Making a bootstrap see the offset charge of a loop of four Josephson junctions

Superconducting islands 1, 2 and 3 and the ground, 0, are joined by the junctions 1–0, 1–3, 2–0 and 2–3 (area 0.5). A junction of the default area, 1, has capacitance C and Josephson energy 0.5, in units of e²/2C. A further capacitance C joins 1–0. H = 4(n − g)ᵀc⁻¹(n − g) + V, where c is the capacitance matrix in units of C, nⱼ = −i ∂/∂φⱼ counts Cooper pairs, with no cut-off, the offset charges are g = (0.2, 0.75, 0.5), and
  V = −0.5 cos φ₁ − 0.5 cos φ₂ − 0.5 cos(φ₁ − φ₃) − 0.25 cos(φ₂ − φ₃).
Bound the ground energy E₀.

Bounds, including those on the charging energy, ε and the shift, are rounded outwards (lower ones down, upper ones up). Gaps and percentages come from the printed numbers.

Here c = [3, 0, −1; 0, 1.5, −0.5; −1, −0.5, 1.5], so the charging energy at g = 0 is (16n₁² + 8n₁n₂ + 24n₁n₃ + 28n₂² + 24n₂n₃ + 36n₃²)/9. With the offsets it is (1600n₁² + 800n₁n₂ + 2400n₁n₃ + 2800n₂² + 2400n₂n₃ + 3600n₃² − 2440n₁ − 5560n₂ − 5880n₃ + 3799)/900. With uⱼ = exp(iφⱼ), n − g has the same commutators as n, so squares alone can't prove more than the ground energy at g = 0. But charges are integers, which makes each of these products P nonnegative:
  n₁(n₁ − 1), n₂(n₂ − 1), n₃(n₃ − 1), (n₁ + n₂)(n₁ + n₂ − 1), (n₁ + n₃)(n₁ + n₃ − 1), (n₂ + n₃ − 1)(n₂ + n₃ − 2), (n₁ − n₃)(n₁ − n₃ + 1), (n₁ − n₂)(n₁ − n₂ + 1), (n₂ − n₃)(n₂ − n₃ − 1), (n₁ + n₂ + n₃ − 1)(n₁ + n₂ + n₃ − 2)

Subtracting
  0.6n₂(n₂ − 1) + 2.1n₃(n₃ − 1) + 0.4(n₁ + n₃)(n₁ + n₃ − 1) + 0.6(n₁ + n₂ + n₃ − 1)(n₁ + n₂ + n₃ − 2)
leaves the charging energy (700n₁² − 280n₁n₂ + 600n₁n₃ + 1720n₂² + 1320n₂n₃ + 810n₃² − 460n₁ − 3400n₂ − 2010n₃ + 2719)/900, which is at least 0.856 for all real n. Its offset can only raise the energy, so E₀ ≥ 0.856 + min ε, where ε is the local energy of any exp F under (70n₁² − 28n₁n₂ + 60n₁n₃ + 172n₂² + 132n₂n₃ + 81n₃²)/90 + V. Take
  F = 0.44 cos φ₁ + 0.24 cos φ₂ + 0.18 cos(φ₁ − φ₃) + 0.06 cos(φ₂ − φ₃)
  ∂₁F = −0.44 sin φ₁ − 0.18 sin(φ₁ − φ₃)
  ∂₂F = −0.24 sin φ₂ − 0.06 sin(φ₂ − φ₃)
  ∂₃F = 0.18 sin(φ₁ − φ₃) + 0.06 sin(φ₂ − φ₃)
  ε = (−67108 − 71000 cos φ₁ − 18600 cos φ₂ − 23472 cos φ₃ + 33880 cos 2φ₁ − 7392 cos(φ₁ + φ₂) − 143100 cos(φ₁ − φ₃) + 8958 cos(φ₁ − φ₂) + 24768 cos 2φ₂ − 76200 cos(φ₂ − φ₃) + 15840 cos(2φ₁ − φ₃) − 23088 cos(φ₁ + φ₂ − φ₃) + 5808 cos(φ₁ − φ₂ + φ₃) + 17280 cos(φ₁ − φ₂ − φ₃) + 7632 cos(2φ₂ − φ₃) + 7371 cos(2φ₁ − 2φ₃) − 1566 cos(φ₁ + φ₂ − 2φ₃) + 1089 cos(2φ₂ − 2φ₃))/450000
A sum of squares proves ε ≥ −0.77, so E₀ ≥ 0.086. On the charge states (−1, 1, 1), (0, 0, 1), (0, 1, 0), (0, 1, 1), (1, 0, 0), (1, 1, 0),
  H = [1999/900, 0, −0.25, −0.25, 0, 0; 0, 1519/900, −0.125, −0.25, −0.25, 0; −0.25, −0.125, 1039/900, 0, 0, −0.25; −0.25, −0.25, 0, 1159/900, 0, −0.25; 0, −0.25, 0, 0, 2959/900, −0.25; 0, 0, −0.25, −0.25, −0.25, 1.11],
and the vector (0.24, 0.31, 0.79, 0.67, 0.13, 1) gives E₀ ≤ 0.713.

Level L imposes ⟨O†O⟩ ≥ 0 on products of up to L of V's exponentials, or up to L − 1 and one charge, and ⟨O†PO⟩ ≥ 0 on products of up to L − 1. The duals are checked exactly. The gap is the distance to the best upper bound, relative to the shift E₀(g) − E₀(0) ≈ 0.799.

L | free moments | lower bound without P | with P | gap | seconds
1 | 38 | −0.31 | 0.26 | 0.48 | 0.08
2 | 340 | −0.1594 | 0.6246 | 0.022 | 10

A trial state with all |nⱼ| ≤ 9 gives E₀ ≤ 0.642. At g = 0, the last bound without P and a similar trial state put E₀(0) in [−0.1594, −0.1573], so the shift lies in [0.7819, 0.8014]. At level 2 the heaviest term with P is about 1.5 O†PO, with P = n₃(n₃ − 1) and O ≈ 1 + 0.1u₁ + 0.1u₂⁻¹ − 0.1u₁⁻¹ − 0.1u₁u₃⁻¹, rounded to tenths and without any smaller terms.

kept at level 2 (selected cases) | lower bound | part of the full gain
no P | −0.1594 | 0%
only ⟨P⟩ ≥ 0 | 0.4572 | 78.6%
only single islands' P | 0.4578 | 78.7%
only P = n₁(n₁ − 1) | −0.1152 | 5.6%
only P = n₂(n₂ − 1) | −0.0038 | 19.8%
only P = n₃(n₃ − 1) | 0.3359 | 63.2%
only P = (n₁ + n₂)(n₁ + n₂ − 1) | −0.1578 | 0.2%
only P = (n₁ + n₃)(n₁ + n₃ − 1) | −0.0434 | 14.8%
only P = (n₂ + n₃ − 1)(n₂ + n₃ − 2) | −0.0450 | 14.6%
only P = (n₁ + n₂ + n₃ − 1)(n₁ + n₂ + n₃ − 2) | 0.0257 | 23.6%
everything | 0.6246 | 100%

The last optimum without P has ⟨n⟩ = g, and its least ⟨P⟩ is ⟨n₃(n₃ − 1)⟩ = −0.23, which no integer charge allows.

As the first offset varies, with the products P shifted to follow it:

g₁ | E₀, from level 2 and a trial state
0 | [0.578, 0.590]
0.4 | [0.519, 0.530]
0.6 | [0.4465, 0.4537]
0.8 | [0.4686, 0.4773]